Is there a gap in a qubit chain with the moves 0011 ↔ 0101, 0110 ↔ 1010 and 0111 ↔ 1101 ↔ 1110?

Each site of an infinite chain has the states |0⟩, |1⟩, and H = Σhᵢ, where hᵢ acts on 4 consecutive sites as P₁ + P₂ + P₃ + P₄, with orthogonal projectors on
P₁: |0011⟩ − 2|0101⟩
P₂: 3|0110⟩ − |1010⟩
P₃: |0111⟩ + |1101⟩ + 2|1110⟩
P₄: the span of |1000⟩, |1100⟩, |1111⟩
Bound Δ, the infimum of the positive spectrum over all finite defects and domain walls between zero-energy states.

All bounds are rounded outwards (lower ones down, upper ones up). The percentage width comes from the printed bounds, as does the percentage after “at least”, which is rounded down.

The moves conserve the count N(1). Up to period 3, the repeating patterns on which no term acts are 0 and 001.

Upper bounds. H maps a finite defect in such patterns only to other shapes and positions of it, and any positive level among these is at least Δ. A search of hundreds of defects for low levels gave these examples:
- …000 11 000… and …000 101 000… form a closed class, which stays in place. On it 10H = [[31,−7], [−7,19]]. Here the lowest level is (25 − √85)/10 ≤ 1.579.
- …000 1 000… cannot move. On it H = 1.
- …000 1 010010… and …000 1 100100… form a closed class, which stays in place. On it 10H = [[9,−7], [−7,21]]. Here the lowest level is (15 − √85)/10 ≤ 0.578046.

On 5 sites, h₁+h₂ splits the strings on which it acts into connected classes:
00011 00101: [[1,−2], [−2,4]]/5, eigenvalues 0, 1
00110 01010: [[11,−7], [−7,9]]/10, characteristic polynomial 2x² − 4x + 1, eigenvalues (2 − √2)/2, (2 + √2)/2
the 9 strings connected to 00111: eigenvalues 0 (×2), 0.0892, 0.533, 0.900, 1, …
01000 (and 3 more with this spectrum): 1
01100 10100: [[19,−3], [−3,1]]/10, characteristic polynomial 10x² − 20x + 1, eigenvalues (10 − 3√10)/10, (10 + 3√10)/10
01111 10111 11011 11101 11110: [[7,0,1,2,0], [0,1,0,1,2], [1,0,1,2,0], [2,1,2,5,2], [0,2,0,2,10]]/6, characteristic polynomial x(18x⁴ − 72x³ + 91x² − 38x + 3), eigenvalues 0, 0.102, 0.629, 1.37, 1.90
11000 (and 1 more with this spectrum): 2

On 7 sites, h₁+h₂+h₃+h₄ has these lowest classes:
0000011 0000101: [[1,−2], [−2,4]]/5, eigenvalues 0, 1
0000110 0001010: [[11,−7], [−7,9]]/10, characteristic polynomial 2x² − 4x + 1, eigenvalues (2 − √2)/2, (2 + √2)/2
the 19 strings connected to 0000111: eigenvalues 0.0264, 0.0647, 0.436, 0.524, …
0001000 (and 11 more with this spectrum): 1
0001100 0010100 (and 2 more with this spectrum): [[21,−7], [−7,9]]/10, characteristic polynomial 5x² − 15x + 7, eigenvalues (15 − √85)/10, (15 + √85)/10
the 33 strings connected to 0001111: eigenvalues 0.106, 0.129, 0.160, 0.470, …
the 21 strings connected to 0011111: eigenvalues 0.399, 0.504, 0.588, 0.624, …
0100011 0100101: [[6,−2], [−2,4]]/5, characteristic polynomial 5x² − 10x + 4, eigenvalues (5 − √5)/5, (5 + √5)/5
0110010 1010010: [[19,−3], [−3,1]]/10, characteristic polynomial 10x² − 20x + 1, eigenvalues (10 − 3√10)/10, (10 + 3√10)/10
0111111 1011111 1101111 1110111 1111011 1111101 1111110: [[19,0,1,2,0,0,0], [0,13,0,1,2,0,0], [1,0,8,2,1,2,0], [2,1,2,6,2,1,2], [0,2,1,2,11,2,0], [0,0,2,1,2,17,2], [0,0,0,2,0,2,22]]/6, eigenvalues 0.696, 1.29, 1.63, 2.36, …

A short certificate, checked exactly, is M = 0.05{h₁,h₂} + 0.35{h₂,h₃} + 0.35{h₃,h₄} + 0.2{h₄,h₅} + 0.05{h₅,h₆} + 0.4{h₁,h₃} + 0.35{h₂,h₄} + 0.23{h₃,h₅} + 0.02{h₄,h₆} + 0.7{h₁,h₄} + 0.3{h₂,h₅} + 0.8{h₁,h₅} + 0.2{h₂,h₆} + {h₁,h₆} + ΣᵢΣ_P aᵢ(P) Pᵢ ≥ 0, where h = ΣP:
projector | a₁, a₂, a₃, a₄, a₅, a₆ | 1 − Σa
P₁ | 0.11, 0.16, 0.17, 0.15, 0.05, 0.04 | 0.32
P₂ | 0.05, 0, 0.2, 0.2, 0.15, 0.08 | 0.32
P₃ | 0.35, 0.07, 0.02, 0.03, 0.05, 0.16 | 0.32
P₄ | 0.01, 0.1, 0.3, 0.15, 0.1, 0.02 | 0.32
The anticommutators have total weight 1 at each distance up to 5, as in H², and farther terms commute and have products ≥ 0. So the translates of M add up to at most H² − 0.32H, and Δ ≥ 0.32.

Lower bounds. Let εₘ be the least nonzero level of m consecutive terms with open ends. Terms more than 3 apart commute, so their products are ≥ 0, and ‖h‖ ≤ 1. Squaring the block and adding its translates, as Knabe did, then gives Δ ≥ (mεₘ − 3²)/(m − 3), which no length below makes positive. More flexibly, a semidefinite program makes Σᵢⱼhᵢhⱼ/(m − |i − j|) − γΣhᵢ/m + Y⊗1 − 1⊗Y ≥ 0 on the block, where Y acts on the excited states of m − 1 terms, within each class of strings that they connect. Over all translates Y cancels and only distant products are missing, so H² ≥ γH and Δ ≥ γ.
m | largest matrix | εₘ ≥ | in the class of | unknowns in Y | γ | seconds
4 | 33 | 0.0264 | 0000111 | 272 | 0.417 | 0.1
5 | 61 | 0.0264 | 00000111 | 1060 | 0.578045 | 0.6
6 | 126 | 0.0264 | 000000111 | – | not run | 0.04
7 | 248 | 0.0264 | 0000000111 | – | not run | 0.1

What mattered at m = 5. Each version of that inequality is limited by a worst block state (uncertified), whose products at distance 0, 1, … add up to about the best γ, in units of its energy. With Y = 0 it has <1, 49, 5, 21, 25% of its energy on successive terms, whereas Y forces equal shares.
version | % of its energy in the leading parts of h | products by distance | γ
Y = 0 | P₁: 63, P₃: 28, P₂: 6, P₄: 3 | 1.000, −0.148, −0.541, −1.022, 0.002 | none
no products beyond distance 3 | P₁: 66, P₄: 34, the rest: <1 | 1.000, −0.014, −0.597, 0.029 | 0.417
full | P₁: 68, P₄: 30, P₂: 2 | 1.000, −0.017, −0.405, ≈0, ≈0 | 0.578045

So 0.578045 ≤ Δ ≤ 0.578046, a width of under 0.001% of the upper bound. The level ε₇ ≤ 0.0265, with ≈0, ≈0, ≈0, 1, 23, 30, 46% of its energy on successive terms, lies at least 95% below Δ: the ends put it inside the bulk gap.